Building Bazley's bound for ¹A₁′, ³E′ and ¹E′ in two electrons on six charges 3/2 (triangle with its midpoints, R = 1.5 bohr)

Two electrons move in the continuum around fixed point charges: X(1), X(2) and X(3) form an equilateral triangle of side 2R, and X(4), X(5) and X(6) are the midpoints of the sides opposite them, in that order, where R = 1.5. In atomic units Ĥ = h₁ + h₂ + 1/r₁₂, with h = −∇²/2 − (3/2)/r_X(1) − (3/2)/r_X(2) − (3/2)/r_X(3) − (3/2)/r_X(4) − (3/2)/r_X(5) − (3/2)/r_X(6). Energies omit the Coulomb energy among the centres, 9·(9/4)/1.5 + 3·(9/4)/2.598 + 3·(9/4)/3 ≈ 18.348. The point group is D3h, with X(1) at (1.73, 0, 0) and X(4) at (−0.87, 0, 0) and the others placed by symmetry. In each of the sectors ¹A₁′ (totally symmetric), ³E′ (transforming like x) and ¹E′, the levels are E₀ ≤ E₁ ≤ …, with each multiplet counted once. Which configurations carry the lower bound on E₀?

Bounds are rounded outwards (lower ones down, upper ones up). Gaps and percentages come from the printed numbers.

The states of h below −2.06 are counted by the eigenvalues above 1 of its Birman–Schwinger kernel. Expanding that in 1224 Sturmians, with a bound on the rest, shows that eigenvalue number 24 is at most 0.961, so there are only 23: 5×a₁′ + 5×e′ + 3×a₂″ + 2×e″ + a₂′. Gaussian orbitals |i⟩ approximate those, and e″ + 2×e′ + 2×a₁′ + a₂′ more, marked °, allow for correlation. Bounds on their residuals prove h ≥ Σ eᵢ|i⟩⟨i| − 2.06(1 − P), where P projects on all 32. These are the main ones used below, with their radius about the centre of charge, their mean inverse distance from each kind of centre (which shows where they sit) and their e:

orbital | √⟨r²⟩ | ⟨1/r_X(1)⟩ | ⟨1/r_X(4)⟩ | e
1a₁′ | 1.06 | 0.60 | 1.08 | −6.237
1e′ | 1.39 | 0.66 | 0.93 | −5.173
2e′ | 1.70 | 0.73 | 0.78 | −4.123
2a₁′ | 1.84 | 0.79 | 0.65 | −4.101
1a₂″ | 1.5 | 0.51 | 0.71 | −3.982
1e″ | 2.0 | 0.49 | 0.58 | −3.087
3a₁′ | 2.1 | 0.47 | 0.54 | −3.005
3e′ | 2.3 | 0.49 | 0.58 | −2.917
5a₁′ | 3.1 | 0.40 | 0.43 | −2.257
6e′° | 2.3 | 0.57 | 0.66 | −1.746

Without repulsion a configuration has its bare energy, the sum of its e. A state with an electron outside P is only known to lie above −6.237 − 2.06 = −8.297, a ceiling on every bound from these orbitals. Bazley's projection restores part of the repulsion: by Cauchy–Schwarz, 1/r₁₂ is at least the operator that is (Q r₁₂ Q)⁻¹ on a set Q of configurations and 0 elsewhere, so that replacement lowers every level. A bound is set either by an eigenvalue of the matrix inside Q or by something left outside. Q starts from the lowest configuration. Each later step adds the lowest one outside if that holds the bound down, and otherwise the one that gains most at that step. The first few give a certificate: with their bare energies D on a diagonal and a rounded matrix M ≥ Q r₁₂ Q, completing squares in D + M⁻¹ − x leaves as many negative ones as there are eigenvalues below x. That is done with the exact M⁻¹ and shown rounded, without terms under 0.0005, and rounding M and x can leave it a little below the table's row for the same configurations. The conclusions use each table's last row, and not these short certificates.

¹A₁′ has 7·8/2 (a₁′⊗a₁′) + 7·8/2 (e′⊗e′) + 3·4/2 (a₂″⊗a₂″) + 3·4/2 (e″⊗e″) + 2·3/2 (a₂′⊗a₂′) = 71 configurations. From above, 128 correlated Gaussians give −11.6144, which leaves 0.8596 to recover from bare (1a₁′)².

added to Q | its bare energy | bound set by | E₀ ≥ | recovered
(1a₁′)² | −6.237 − 6.237 = −12.474 | Q's matrix | −11.746 | 84.7%
(1e′)² | −5.173 − 5.173 = −10.346 | Q's matrix | −11.712 | 88.6%
1a₁′ 2a₁′ | −6.237 − 4.101 = −10.338 | Q's matrix | −11.693 | 90.9%
1a₁′ 3a₁′ | −6.237 − 3.005 = −9.242 | Q's matrix | −11.688 | 91.4%
1e′ 3e′ | −5.173 − 2.917 = −8.090 | Q's matrix | −11.682 | 92.1%
1e′ 2e′ | −5.173 − 4.123 = −9.296 | Q's matrix | −11.678 | 92.6%
(1a₂″)² | −3.982 − 3.982 = −7.964 | Q's matrix | −11.675 | 93.0%
all 71 |  | Q's matrix | −11.646 | 96.3%

For the first three, with x = −11.694:

rows of M | rows of M⁻¹, to four decimals | diagonal of D + M⁻¹ − x
1.373  −0.391  0.344 | 0.8010  0.1552  −0.1136 | 0.0210
−0.391  1.750  −0.366 | 0.1552  0.6252  0.0911 | 1.9732
0.344  −0.366  1.925 | −0.1136  0.0911  0.5571 | 1.9131

The quadratic form is about 1.973(v₂ + 0.079v₁ + 0.046v₃)² + 1.909(v₃ − 0.063v₁)² + 0.0011v₁². Outside Q nothing is below 1e′ 2e′ at −9.296, so E₀ ≥ −11.694, against the table's −11.693.

³E′ has 7·7 (a₁′⊗e′) + 7·6/2 (e′⊗e′) + 7·2 (e′⊗a₂′) + 3·3 (a₂″⊗e″) + 3·2/2 (e″⊗e″) = 96 configurations. From above, 128 correlated Gaussians give −10.8257, which leaves 0.5843 to recover from bare 1a₁′ 1e′.

added to Q | its bare energy | bound set by | E₀ ≥ | recovered
1a₁′ 1e′ | −6.237 − 5.173 = −11.410 | Q's matrix | −10.881 | 90.5%
1e′ 2a₁′ | −5.173 − 4.101 = −9.274 | Q's matrix | −10.867 | 92.9%
1e′ 2e′ | −5.173 − 4.123 = −9.296 | Q's matrix | −10.859 | 94.3%
1a₁′ 3e′ | −6.237 − 2.917 = −9.154 | Q's matrix | −10.854 | 95.2%
1a₁′ 6e′° | −6.237 − 1.746 = −7.983 | Q's matrix | −10.852 | 95.5%
2a₁′ 3e′ | −4.101 − 2.917 = −7.018 | Q's matrix | −10.851 | 95.7%
1e′ 5a₁′ | −5.173 − 2.257 = −7.430 | Q's matrix | −10.849 | 96.0%
all 96 |  | Q's matrix | −10.835 | 98.4%

For the first three, with x = −10.86:

rows of M | rows of M⁻¹, to four decimals | diagonal of D + M⁻¹ − x
1.891  −0.381  −0.286 | 0.5571  0.0878  0.0703 | 0.0071
−0.381  2.285  0.167 | 0.0878  0.4541  −0.0247 | 2.0401
−0.286  0.167  2.057 | 0.0703  −0.0247  0.4979 | 2.0619

The quadratic form is about 2.062(v₃ + 0.034v₁ − 0.012v₂)² + 2.040(v₂ + 0.043v₁)² + 0.0009v₁². Outside Q nothing is below 1a₁′ 2e′ at −10.360, so E₀ ≥ −10.86, against the table's −10.859.

¹E′ has 7·7 (a₁′⊗e′) + 7·8/2 (e′⊗e′) + 7·2 (e′⊗a₂′) + 3·3 (a₂″⊗e″) + 3·4/2 (e″⊗e″) = 106 configurations. From above, 128 correlated Gaussians give −10.5270, which leaves 0.8830 to recover from bare 1a₁′ 1e′.

added to Q | its bare energy | bound set by | E₀ ≥ | recovered
1a₁′ 1e′ | −6.237 − 5.173 = −11.410 | Q's matrix | −10.662 | 84.7%
1e′ 2e′ | −5.173 − 4.123 = −9.296 | Q's matrix | −10.634 | 87.9%
1a₁′ 3e′ | −6.237 − 2.917 = −9.154 | Q's matrix | −10.615 | 90.0%
1a₁′ 6e′° | −6.237 − 1.746 = −7.983 | Q's matrix | −10.609 | 90.7%
1a₁′ 2e′ | −6.237 − 4.123 = −10.360 | Q's matrix | −10.604 | 91.3%
1a₂″ 1e″ | −3.982 − 3.087 = −7.069 | Q's matrix | −10.601 | 91.6%
1e′ 3a₁′ | −5.173 − 3.005 = −8.178 | Q's matrix | −10.598 | 92.0%
all 106 |  | Q's matrix | −10.569 | 95.2%

For the first three, with x = −10.616:

rows of M | rows of M⁻¹, to four decimals | diagonal of D + M⁻¹ − x
1.337  −0.364  −0.321 | 0.8114  0.1417  0.1035 | 0.0174
−0.364  1.987  0.134 | 0.1417  0.5300  −0.0110 | 1.8500
−0.321  0.134  2.332 | 0.1035  −0.0110  0.4437 | 1.9057

The quadratic form is about 1.906(v₃ + 0.054v₁ − 0.006v₂)² + 1.850(v₂ + 0.077v₁)² + 0.0008v₁². Outside Q nothing is below 1a₁′ 2e′ at −10.360, so E₀ ≥ −10.616, against the table's −10.615.

Taking out of the full Q every configuration with an orbital of one symmetry lowers the bounds by:

orbitals | ¹A₁′ | ³E′ | ¹E′
a₁′ | 0.828 (to bare (1a₁′)²) | 0.575 (to bare 1a₁′ 1e′) | 0.841 (to bare 1a₁′ 1e′)
e′ | 0.050 | 0.575 (to bare 1a₁′ 1e′) | 0.841 (to bare 1a₁′ 1e′)
a₂″ | 0.006 | 0.002 | 0.006
e″ | 0.002 | 0.002 | 0.007
a₂′ | 0.001 | 0.001 | 0.002

The full bounds took 37 s. In the vector that attains each (uncertified), the slack comes from the projected repulsion and from replacing h by e. Those two parts reach from the unrounded bound up to that vector's own true energy, and so need not add up to the gap to the Gaussians' upper bound. That gap is also given relative to the ionization energy (the ion's ground energy, from a separate trial function, less this level's upper bound: −6.236 + 11.614 = 5.378 for ¹A₁′, −6.236 + 10.825 = 4.589 for ³E′, −6.236 + 10.527 = 4.291 for ¹E′).

sector | leading weights | true − projected repulsion | ⟨h₁ + h₂⟩ − bare | gap
¹A₁′ | (1a₁′)² 0.979, (1e′)² 0.011, 1a₁′ 2a₁′ 0.0072 | 0.8157 − 0.7789 = 0.0368 | 0.0015 | 0.0316 (0.59%)
³E′ | 1a₁′ 1e′ 0.992, 1e′ 2a₁′ 0.0025, 1a₁′ 2e′ 0.0018 | 0.5672 − 0.5596 = 0.0076 | 0.0024 | 0.0093 (0.20%)
¹E′ | 1a₁′ 1e′ 0.965, 1a₁′ 2e′ 0.016, 1e′ 2e′ 0.0094 | 0.8314 − 0.7827 = 0.0487 | 0.0028 | 0.0420 (0.98%)